Hydrogen in a spherical cavity: Temple and Lehmann bounds

In atomic units, H = −½∇² − 1/r acts in the 3D continuum region r < 5, with ψ = 0 at r = 5. Enclose E, the lowest level with ℓ = 0. Levels are counted within that sector.

Bounds, including intermediate ones, are rounded outwards (lower ones down, upper ones up). Gaps and percentages come from the printed numbers.

If E < ρ ≤ E₂, the second level, then (H − E)(H − ρ) ≥ 0. That gives Temple's E ≥ ⟨H⟩ − variance/(ρ − ⟨H⟩) whenever ⟨H⟩ < ρ. Removing the wall at r = 5 lowers every level, to the Coulomb level n = 2, so E₂ ≥ −1²/(2·2²) = −0.1250. A share 0.8 of the kinetic energy holds −1/r above its level n = 1, −0.5/0.8. The other 0.2 sees the empty cavity, whose second level exceeds 0.7895, so E₂ ≥ 0.2·0.7895 − 0.5/0.8 = −0.4671. The tangent 1/r ≤ (1/8)/r² + 2 turns the empty cavity's Bessel order 1/2 into 0. That function's second positive zero exceeds 5.52, so E₂ ≥ 5.52²/50 − 2 ≥ −1.391. Rounding down, take ρ = −0.13.

Put r = 5x and write the radial function as f(x). On 0 < x < 1,
  Hf = [−x f″ − 2f′ − 10f]/(50x).
The measure is x² dx, and f needs f(1) = 0. The first four basis functions are
  f₁ = 1 − x,  Hf₁ = −(4/25)/x + 1/5
  f₂ = x − x²,  Hf₂ = −(1/25)/x − 2/25 + (1/5)x
  f₃ = x² − x³,  Hf₃ = −3/25 + (1/25)x + (1/5)x²
  f₄ = x³ − x⁴,  Hf₄ = −(6/25)x + (1/5)x² + (1/5)x³
i, j | ⟨fᵢ, fⱼ⟩ | ⟨fᵢ, Hfⱼ⟩ | ⟨Hfᵢ, Hfⱼ⟩
1, 1 | 1/30 | −1/100 | 13/1875
1, 2 | 1/60 | −1/300 | 7/2500
2, 2 | 1/105 | −1/1500 | 1/625
1, 3 | 1/105 | −1/750 | 11/7500
2, 3 | 1/168 | 1/10500 | 1/750
3, 3 | 1/252 | 11/21000 | 197/131250
1, 4 | 1/168 | −1/1750 | 2/1875
2, 4 | 1/252 | 1/3000 | 23/17500
3, 4 | 1/360 | 1/1575 | 877/525000
4, 4 | 1/495 | 1/1400 | 221/112500

Alone, f₁ has ⟨H⟩ = −3/10 ≈ −0.3000 and variance 0.1180. Subtracting 0.1180/0.17 ≈ 0.6941 gives E ≥ −0.995.
The 2×2 secular equation 125ε² + 20ε − 14 = 0 has roots −0.42409 and 0.26410 (rounded up), so E ≤ −0.42409. Lehmann's vector, which maximizes the Temple bound, is near
  f = 2f₁ − f₂ = 2 − 3x + x²,
  Hf = −(7/25)/x + 12/25 − (1/5)x,
with ⟨H⟩ = −287/800 ≈ −0.3588 and variance 0.10930. Subtracting 0.10930/0.2288 ≈ 0.478 gives E ≥ −0.837.
The 3×3 secular equation 31250ε³ − 30625ε² − 16100ε + 2856 = 0 has roots −0.48205, 0.14383 and 1.3183 (rounded up), so E ≤ −0.48205. Lehmann's vector is near
  f = 4f₁ − 8f₂ + 5f₃ = 4 − 12x + 13x² − 5x³,
  Hf = −(8/25)/x + 21/25 − (7/5)x + x²,
with ⟨H⟩ = −2343/5050 ≈ −0.4640 and variance 0.07987. Subtracting 0.07987/0.334 ≈ 0.2391 gives E ≥ −0.704.
The 4×4 secular equation 78125ε⁴ − 300000ε³ + 144000ε² + 116700ε − 18546 = 0 has roots −0.49483, 0.14128, 1.0965 and 3.0972 (rounded up), so E ≤ −0.49483. Lehmann's vector is near
  f = 10f₁ − 33f₂ + 42f₃ − 18f₄ = 10 − 43x + 75x² − 60x³ + 18x⁴,
  Hf = −(7/25)/x − 2/5 − (3/5)x + (24/5)x² − (18/5)x³,
with ⟨H⟩ = −2607/5330 ≈ −0.48912 and variance 0.01865. Subtracting 0.01865/0.3591 ≈ 0.05194 gives E ≥ −0.5411.

More polynomials close the gap, which is given relative to Δ = E₂ − E ≈ 0.638:
functions | Ritz upper | Temple with Ritz's vector | Lehmann lower | gap/Δ | seconds
1 | −0.29 | −1.00 | −1.00 | 1.1 | 0.001
2 | −0.42 | −0.95 | −0.82 | 0.63 | 0.003
3 | −0.48 | −0.72 | −0.70 | 0.34 | 0.003
4 | −0.494 | −0.547 | −0.537 | 0.067 | 0.004
6 | −0.49641 | −0.49681 | −0.49662 | 3.3e-4 | 0.007
8 | −0.49641700 | −0.49641765 | −0.49641726 | 4.1e-7 | 0.009
11 | −0.4964170065913 | −0.4964170065972 | −0.4964170065932 | 3.0e-12 | 0.02

The lower bound that each floor gives, with four functions (the last is min Hψ/ψ for a polynomial with one node):
floor | ρ | Lehmann
free atom | −0.125 | −0.5361
shared kinetic energy | −0.4671 | −1.0860
inverse-square tangent | −1.391 | no bound
local energy | 0.141 | −0.5067
At ρ = −0.13, raising the lower bound from −0.537 to −0.4964170065932 closes 94% of the 4-function gap.

The sector's lowest level of H + gr² is concave in g, with slope ⟨r²⟩. Local-energy bounds put it above −0.493745 at g = 0.001, above −0.499116 at g = −0.001 and below −0.496417 at g = 0. The two chords give 2.672 ≤ ⟨r²⟩ ≤ 2.699.